The best order of 7 unequal ions on a ring

7 classical particles move on a circle of radius 1: 2 of kind A (charge q = 1), 4 of kind B (charge q = 6) and 1 of kind C (charge q = 9). A pair at chord distance r adds qq′/r. Find the order in the ground state, and enclose its energy E₀.

Bounds, including the cost of other orders, are rounded outwards (lower ones down, upper ones up), and the closest rival's energy down and its slack up. Percentages come from the printed bounds.

Clusters first. Each pair is best off diametrically opposite, which gives AA 1 × 0.5, AB 8 × 3, AC 2 × 4.5, BB 6 × 18, BC 4 × 27. So E₀ ≥ 249.5. The sum of a triple's three such pair energies has the minimum (certified as below) AAB 7.158 (×4), AAC 10.305 (×1), ABB 26.110 (×12), ABC 37.140 (×8), BBB 62.354 (×4), BBC 82.851 (×6). Each pair lies in 5 triples, and dividing the total by 5 gives E₀ ≥ 279.17. The 35 clusters of 4, divided by 10, give 303.62. The 21 clusters of 5, divided by 10, give 324.60.

In a fixed cyclic order a pair's angle θ stays between 0 and 2π, and with r = 2 sin(θ/2) its energy has a second derivative of at least (1/8)qq′. Under shifts δ with Σqδ = 0, the pairs' Taylor terms ½ × (1/8)qq′(δ − δ′)² add up to (35/16)Σqδ², as Σq = 35. So trial angles with net torques G (per radian) bound their whole order by E ≥ E_trial − Σ (4/35)G²/q. Take ABBBBAC at 0, 40, 102, 164, 226, 266, 313 degrees. For each later particle, a row gives the distance, the pair energy and the torque on that particle, each calculated from the angles.
A₁ | 0.684, 8.7714, 12.05 | 1.554, 3.8603, 1.563 | 1.981, 3.0295, 0.213 | 1.841, 3.2591, −0.692 | 1.463, 0.6837, −0.319 | 0.797, 11.2853, −12.977
B₂ | 1.03, 34.9489, 29.082 | 1.766, 20.3863, 5.42 | 1.997, 18.0247, −0.472 | 1.841, 3.2591, −0.692 | 1.377, 39.224, −20.667
B₃ | 1.03, 34.9489, 29.082 | 1.766, 20.3863, 5.42 | 1.981, 3.0295, 0.213 | 1.927, 28.019, −3.885
B₄ | 1.03, 34.9489, 29.082 | 1.554, 3.8603, 1.563 | 1.927, 28.019, 3.885
B₅ | 0.684, 8.7714, 12.05 | 1.377, 39.224, 20.667
A₆ | 0.797, 11.2853, 12.977
particle | G | slack
A₁ | 0.162 | 0.0030
B₂ | −0.621 | 0.0073
B₃ | −0.185 | 0.00065
B₄ | 0.185 | 0.00065
B₅ | 0.621 | 0.0073
A₆ | −0.162 | 0.0030
C₇ | 0 | 0
The rows' pair energies sum to 30.8893 + 115.843 + 86.3837 + 66.8282 + 47.9954 + 11.2853. The minimum for ABBBBAC is therefore in [359.202, 359.225].

trial for ABBBBAC | lower | upper | gap/E₀
equal spacing | 324 | 369 | 13%
equilibrium rounded to 5° | 357.1 | 359.6 | 0.70%
equilibrium rounded to 1° | 359.202 | 359.225 | 0.0064%
equilibrium rounded to 0.1° | 359.22053 | 359.22107 | 0.00015%
Measured from the final upper bound, the cluster bounds leave 31%, 22%, 15% and 9.6%.

The closest rival, ABBBABC, taken at 0, 40, 102, 164, 202, 241, 313, has the torques 0.227, −0.33, 0.213, −0.726, 0.649, 0.124, −0.155, so it can't go below its energy less its slack, 359.473 − 0.068 = 359.405. Certifying all 9 orders (up to rotation and reflection) at their equilibria, in interval arithmetic, took 0.02 s.
rank | order | spacings, each to the nearest degree | E, at least
1 | ABBBBAC | 40, 62, 62, 62, 40, 47, 47 | 359.22098
2 | ABBBABC | 40, 62, 62, 39, 39, 72, 47 | 359.469
3 | ABBABBC | 40, 62, 38, 38, 62, 72, 47 | 359.501
4 | ABABBBC | 39, 38, 38, 62, 63, 72, 47 | 359.511
5 | ABBABCB | 39, 61, 39, 39, 72, 72, 39 | 359.733
6 | ABABBCB | 38, 38, 38, 62, 72, 72, 39 | 359.793
7 | AABBBBC | 19, 37, 62, 62, 63, 72, 45 | 359.870
8 | AABBBCB | 19, 36, 62, 63, 72, 72, 37 | 360.31
9 | AABBCBB | 19, 36, 62, 72, 72, 62, 36 | 360.36
The first equilibrium's energy is at most 359.22099. So 359.22098 ≤ E₀ ≤ 359.22099, and the ground state is ABBBBAC. Any inequivalent order costs at least 0.24 more, about 0.067% of E₀.